Nine bosons on Haldane's sphere at 2l = 7 with V₀ repulsion

N = 9 bosons share the 8 orbitals of one Landau level on a sphere, a finite shell with l = 7/2. That is one flux quantum below the value 2l = (4/3) N − 4 of Jain's ν = 3/4 state. With n_m the number of pairs of angular momentum 2l − m (m even), and Haldane's pseudopotentials V_m as coefficients,
H = n₀.
Bound the ground-state energy E.

Bounds are rounded outwards (lower ones down, upper ones up), and the certificate's constant down. Gaps come from the printed numbers.

The 4 numbers n_m ≥ 0 sum to 36. Spread evenly over the pair states they give 15.00, the mean energy of all 11,440 states. The occupations 20050002 of the L_z orbitals give E ≤ 8.71. An unrestricted condensate (40 ms) gives E ≤ 10.21. The best vector in 468 occupation states (20 ms) gives E ≤ 6.36. Gaps to the best upper bound are given as shares of the 8.64 gained below that mean.

Minimizing ⟨H⟩ over mean n_m, under conditions that every state obeys, bounds E from below. The rank-k density multipole has the square G_k = 9 + 2 Σ R_k(m) n_m ≥ 0, where the 6j symbol in R_k(m) = 8(−1)^m{7/2 7/2 7−m; 7/2 7/2 k} makes it a polynomial in x = (7 − m)(8 − m)/31.5 − 1: R₁ = x, R₂ = (63 x² + 2 x − 21)/40.
The G_k with k ≤ 1 leave the bound at the trivial 0.
With G₁ and G₂ alone, the minimum 4.56 has n₀ ≈ 4.567, n₂ ≈ 24.06 and n₆ = 7.375, where R₂ ≈ 0.467, −0.524, 0.810 and G₁ = G₂ = 0. Dually, with rounded multipliers, every V_m ≥ 0.2670 + 0.6731 R₁ + 0.4487 R₂, and Σ R_k n_m ≥ −4.5, so E ≥ 36·0.2670 − 4.5·1.1218 ≥ 4.56.
Each row gives the bound, and the multipole that its minimum violates most, both from unrounded n_m.
conditions | E ≥ | gap | worst multipole | time
G_k, k ≤ 1 | 0.00 | 74% | G₂ = −23 | <1 ms
G_k, k ≤ 2 | 4.56 | 21% | all ≥ 0 | <1 ms

A rounded certificate for the full linear program subtracts
0.337 G₁ + 0.224 G₂
from H, leaving the constant −5.0490 and pair energies ≥ 0.2667. So E ≥ 36·0.2667 − 5.0490 ≥ 4.55. The best trial state's excess of 1.81 over that sits, by unrounded values, in G₂ (45%), n₄ (44%) and G₁ (10%), with the other 1% in smaller terms. The unrounded certificate, which isn't printed, proves the stronger 4.56.

In all, 4.56 ≤ E ≤ 6.36, with the lower bound from the unrounded certificate.

The mean n_m at each optimum, and the structure factor from all the unrounded n_m (uncertified):
m | x | spread evenly | linear program | best trial
0 | 0.78 | 15.00 | 4.57 | 6.35
2 | −0.05 | 11.00 | 24.06 | 18.74
4 | −0.62 | 7.00 | 0 | 6.11
6 | −0.94 | 3.00 | 7.38 | 4.79
G_k/9 for k = 1, …, 7, linear program: 0, 0, 0.13, 4.05, 2.88, 1.12, 2.36.
Best trial: 0.06, 0.40, 1.13, 2.75, 2.47, 1.86, 2.18.

With the same H and other fluxes:
2l | E ≥ | E ≤
5 | 8.58 | 9.97
6 | 6.31 | 7.61
7 | 4.56 | 6.36
8 | 3.37 | 4.90
The cusp E(6) + E(8) − 2E(7) lies between −3.04 and 3.39, which leaves its sign open.